Lowest level of a tetromino with free and hard walls

· A B
C D ·

In the union of these 4 unit squares, a particle has the energy ∫|∇ψ|² + ∮αψ², so that ∂ψ/∂n + αψ = 0 on the boundary. Here α = ∞ (hard, ψ = 0) along the left of C, the top of C and the bottom of B; and α = 0 (free, or Neumann) on every other wall. Bound the lowest eigenvalue λ, in the continuum. How does λ respond to a change of one wall?

Bounds are rounded outwards (lower ones down, upper ones up). Gaps come from the printed bounds.

Along a straight run of squares, the energy per unit probability is at least the lowest level of an interval with the same length and end coefficients.

direction | runs | length | α at the ends | level ≥
along x | AB | 2 | 0, 0 | 0
along x | CD | 2 | 0, ∞ | 0.616
along y | AD | 2 | 0, 0 | 0
along y | B, C | 1 | 0, ∞ | 2.467

No square's two runs are cheaper than A's, so slicing gives only λ ≥ 0.

From above, try a piecewise bilinear ψ with these corner values:

 · 19 19 19
 0  0  0  0
 0  0  0  ·

Summed over A to D, ∫|∇ψ|² = (2166 + 2166 + 0 + 0)/6 = 722 and ∫ψ² = (4332 + 4332 + 0 + 0)/36 = 722/3. So λ ≤ 3.

Hersch's method gives each shared edge its own number p, and adds p∫ψ² over that edge to the energy on one side and −p∫ψ² on the other, which changes nothing in total. Each square then separates into intervals with these Robin coefficients at their ends (α at walls), and λ is at least the lowest square's level. The table gives each interval's two coefficients and its ground state, with rounded constants and coordinates measured within the square, and adds up the exact levels, each rounded down.

square | x ends: ground state | y ends: ground state | level ≥
A | (0, 1): cos(0.860x) | (0.1, 0): cos(0.311(1−y)) | 0.740 + 0.096 = 0.836
B | (−1, 0): cosh(1.20(1−x)) | (∞, 0): sin(πy/2) | −1.440 + 2.467 = 1.027
C | (∞, −1.4): sinh(1.14x) | (0, ∞): cos(πy/2) | −1.301 + 2.467 = 1.166
D | (1.4, 0): cos(0.967(1−x)) | (0, −0.1): cosh(0.322y) | 0.934 − 0.104 = 0.830

Hence λ ≥ 0.830, set by D. Subdividing tightens this. Each row below uses the optimal p on its grid for the lower bound, and Rayleigh–Ritz with piecewise biquadratic functions for the upper one. Graded parts grow as 1:3:5:… from both ends.

parts per side | numbers p | functions | lower | upper | gap/upper | time
1 | 3 | 19 | 0.871 | 1.773 | 51% | 6 ms
2 equal | 22 | 71 | 1.029 | 1.664 | 38% | 9 ms
4 graded | 108 | 271 | 1.225 | 1.523 | 20% | 20 ms
8 graded | 472 | 1055 | 1.337 | 1.467 | 8.9% | 60 ms
16 graded | 1968 | 4159 | 1.391 | 1.446 | 3.8% | 0.2 s

With a single wall changed, the same two methods give these enclosures of λ, for seven of the eight walls.

wall | α | lower | upper
left of C | ∞ → 0 | 1.284 | 1.360
top of C | ∞ → 0 | 0.948 | 0.986
bottom of B | ∞ → 0 | 0.338 | 0.355
bottom of CD | 0 → ∞ | 1.750 | 1.807
left of A | 0 → ∞ | 2.107 | 2.156
right of D | 0 → ∞ | 1.870 | 1.903
top of AB | 0 → ∞ | 2.034 | 2.106